Stability against breakup of charges (+3, −1, −1, −1) of masses (∞, 3, 1, 1)

Four point charges move in continuous three-dimensional space, with H = Σ pᵢ²/2mᵢ + Σᵢ<ⱼ qᵢqⱼ/rᵢⱼ and ħ = 1. Particles 1 to 4 have charges +3, −1, −1, −1 and masses ∞, 3, 1, 1. E is the bottom of the spectrum, with identical particles symmetric in space. Labels such as 12 name groups of particles. Is there a bound state, and by how much?

All bounds are rounded outwards (lower ones down, upper ones up). Percentages come from the printed numbers and, except the first trial function's, are rounded down.

By the HVZ theorem the continuum starts at the lowest breakup into two fragments. A trial energy proves binding only against lower bounds on those. A fragment with no attraction counts as 0, and a pair with attraction −g/r and ν = 1/mᵢ + 1/mⱼ has −g²/(2ν). Triples are bounded below by a verified local energy (Barta) or by their pairs. Upper bounds come from Gaussians or from their own breakups. Rounded outwards:
12: g = 3, ν = 1/3, energy −13.5
13, 14: g = 3, ν = 1, energy −4.5
123, 124: [−15.6914, −15.6609], at least 16% below its pair 12
134: [−7.2922, −7.2799], at least 61% below its pair 13

The breakups, up to symmetry, are:
fragments | their charges | energy
123 + 4 | +1, −1 | [−15.6914, −15.6609]
12 + 34 | +2, −2 | −13.5
134 + 2 | +1, −1 | [−7.2922, −7.2799]
13 + 24 | +2, −2 | −4.5
234 + 1 | −3, +3 | 0
The lowest is 123 + 4. If the lowest breakup has oppositely charged fragments, their 1/r tail binds them. Here every breakup is of that type. So the system is bound whatever a trial function gives.

A first trial function is exp(−Σ aᵢⱼrᵢⱼ²), with a₁₂ = 23, a₁₃ = a₁₄ = 0.82 and the rest zero. Its kinetic energy is (3/2)Σaν ≈ (3/2)(23 × 1/3 + 2 × 0.82 × 1) ≈ 13.96. Each ⟨1/r⟩ is √(8/(πΩ)), where Ω is the pair's resistance in a network of conductances aᵢⱼ: Ω₁₂ = 0.04348, Ω₁₃ = Ω₁₄ = 1.220, Ω₂₃ = Ω₂₄ = 1.263, Ω₃₄ = 2.439. The potential energy is −3 × 7.653 − 6 × 1.445 + 2 × 1.420 + 1.022 ≈ −27.77. The total, about −13.81, is 12% short of −15.6914.

Sums of such Gaussians, symmetrized and with every aᵢⱼ locally optimized as a random search adds terms, under a growing cap on their widths, give in ball arithmetic the upper bounds U. Margins are relative, and rounded down.
Gaussians | U | margin below −15.6914 | below −15.6609 (no proof) | seconds
1 | −14.11 | −10.1% | −9.91% | 0.02
3 | −16.06 | 2.34% | 2.54% | 0.05
8 | −16.54 | 5.40% | 5.61% | 0.2
20 | −16.6232 | 5.93% | 6.14% | 0.8
60 | −16.6364 | 6.02% | 6.22% | 2.1
200 | −16.6371 | 6.02% | 6.23% | 11

U first passes −15.6914 with three Gaussians. The system is bound, by at least 0.945. A separate splitting of H into triples gives E ≥ −16.736, so the binding energy is at most 1.08.

In the last trial state (⟨1/r⟩ is rounded so as to raise the energy, and ⟨r⟩ is uncertified):
pairs | qᵢqⱼ | ⟨1/r⟩ | ⟨r⟩ | ⟨r⟩ of the pair alone
12 | −3 | 8.8594 | 0.170 | 0.167
13, 14 | −3 | 1.8535 | 0.866 | 0.500
23, 24 | +1 | 1.6999 | 0.892 | –
34 | +1 | 1.0254 | 1.32 | –